Is there a gap in a qubit chain with the move 010 ↔ 100?

Each site of an infinite chain has the states |0⟩, |1⟩, and H = Σhᵢ, where hᵢ acts on 3 consecutive sites as P₁ + P₂, with orthogonal projectors on
P₁: 3|010⟩ + 2|100⟩
P₂: the span of |011⟩, |101⟩, |110⟩
Bound Δ, the infimum of the positive spectrum over all finite defects and domain walls between zero-energy states.

All bounds are rounded outwards (lower ones down, upper ones up). The percentage width comes from the printed bounds, as does the percentage after “at least”, which is rounded down.

The moves conserve the count N(1). Up to period 3, the repeating patterns on which no term acts are 0 and 1.

Upper bounds. H maps a finite defect in such patterns only to other shapes and positions of it, and any positive level among these is at least Δ (z is the Bloch phase per step, tried at ±1). A search of hundreds of defects for low levels gave these examples:
- …111 00 111… and …111 010 111… form a closed class, which stays in place. On it 13H = [[30,6], [6,61]]. Here the lowest level is (91 − √1105)/26 ≤ 2.222.
- …000 111… cannot move. On it H = 1.
- …000 1 000… only hops, in steps of 1. On it 13H = 13 + 6z + 6z⁻¹. At z = −1 this is 1/13.

On 4 sites, h₁+h₂ splits the strings on which it acts into connected classes:
0010 0100 1000: [[9,6,0], [6,13,6], [0,6,4]]/13, eigenvalues 0, 7/13, 19/13
0011 (and 2 more with this spectrum): 1
0101 1001: [[22,6], [6,4]]/13, characteristic polynomial 13x² − 26x + 4, eigenvalues (13 − 3√13)/13, (13 + 3√13)/13
0110 (and 2 more with this spectrum): 2
1010 1100: [[22,6], [6,17]]/13, eigenvalues 1, 2

On 5 sites, h₁+h₂+h₃ has these classes:
00010 00100 01000 10000: [[9,6,0,0], [6,13,6,0], [0,6,13,6], [0,0,6,4]]/13, characteristic polynomial x(x − 1)(169x² − 338x + 97), eigenvalues 0, (13 − 6√2)/13, 1, (13 + 6√2)/13
00011 (and 3 more with this spectrum): 1
00101 01001 10001: [[22,6,0], [6,13,6], [0,6,4]]/13, characteristic polynomial (x − 1)(169x² − 338x + 16), eigenvalues (13 − 3√17)/13, 1, (13 + 3√17)/13
00110 (and 3 more with this spectrum): 2
01010 01100 10010 10100 11000: [[31,6,6,0,0], [6,30,0,0,0], [6,0,13,6,0], [0,0,6,26,6], [0,0,0,6,17]]/13, eigenvalues 0.657, 1.16, 1.94, 2.36, …
01011 10011 (and 2 more with this spectrum): [[35,6], [6,17]]/13, characteristic polynomial 13x² − 52x + 43, eigenvalues (26 − 3√13)/13, (26 + 3√13)/13
01101 (and 2 more with this spectrum): 3

A short certificate, checked exactly, is M = 0.3{h₁,h₂} + 0.56{h₂,h₃} + 0.14{h₃,h₄} + 0.8{h₁,h₃} + 0.2{h₂,h₄} + {h₁,h₄} + ΣᵢΣ_P aᵢ(P) Pᵢ ≥ 0, where h = ΣP:
projector | a₁, a₂, a₃, a₄ | 1 − Σa
P₁ | 0.14, 0.39, 0.327, 0.069 | 0.074
P₂ | 0.54, 0.169, 0.001, 0.216 | 0.074
The anticommutators have total weight 1 at each distance up to 3, as in H², and farther terms commute and have products ≥ 0. So the translates of M add up to at most H² − 0.074H, and Δ ≥ 0.074.

Lower bounds. Let εₘ be the least nonzero level of m consecutive terms with open ends. Terms more than 2 apart commute, so their products are ≥ 0, and ‖h‖ ≤ 1. Squaring the block and adding its translates, as Knabe did, then gives Δ ≥ (mεₘ − 2²)/(m − 2), which no length below makes positive. More flexibly, a semidefinite program makes Σᵢⱼhᵢhⱼ/(m − |i − j|) − γΣhᵢ/m + Y⊗1 − 1⊗Y ≥ 0 on the block, where Y acts on the excited states of m − 1 terms, within each class of strings that they connect. Over all translates Y cancels and only distant products are missing, so H² ≥ γH and Δ ≥ γ.
m | largest matrix | εₘ ≥ | in the class of | unknowns in Y | γ | seconds
3 | 5 | 0.0485 | 00101 | 15 | 0.0769230 | 0.04
4 | 9 | 0.0173 | 000101 | – | not run | 0.01
5 | 14 | 0.00686 | 0000101 | – | not run | 0.03
6 | 28 | 0.00286 | 00000101 | – | not run | 0.05
7 | 48 | 0.00123 | 000000101 | – | not run | 0.09
8 | 90 | 0.000538 | 0000000101 | – | not run | 0.2
9 | 165 | 0.000237 | 00000000101 | – | not run | 0.3

What mattered at m = 3. Each version of that inequality is limited by a worst block state (uncertified), whose products at distance 0, 1, … add up to about the best γ, in units of its energy. With Y = 0 it has 12, 50, 38% of its energy on successive terms, whereas Y forces equal shares.
version | % of its energy in the leading parts of h | products by distance | γ
Y = 0 | P₁: 62, P₂: 38 | 1.000, −1.427, ≈0 | none
full | P₁: 100 | 1.0000, −0.9231, ≈0 | 0.0769230

So 0.0769230 ≤ Δ ≤ 1/13, a width of under 0.001% of the upper bound. The level ε₉ ≤ 0.000238, with ≈0, <1, 1, 2, 3, 8, 18, 40, 28% of its energy on successive terms, lies at least 99% below Δ: the ends put it inside the bulk gap.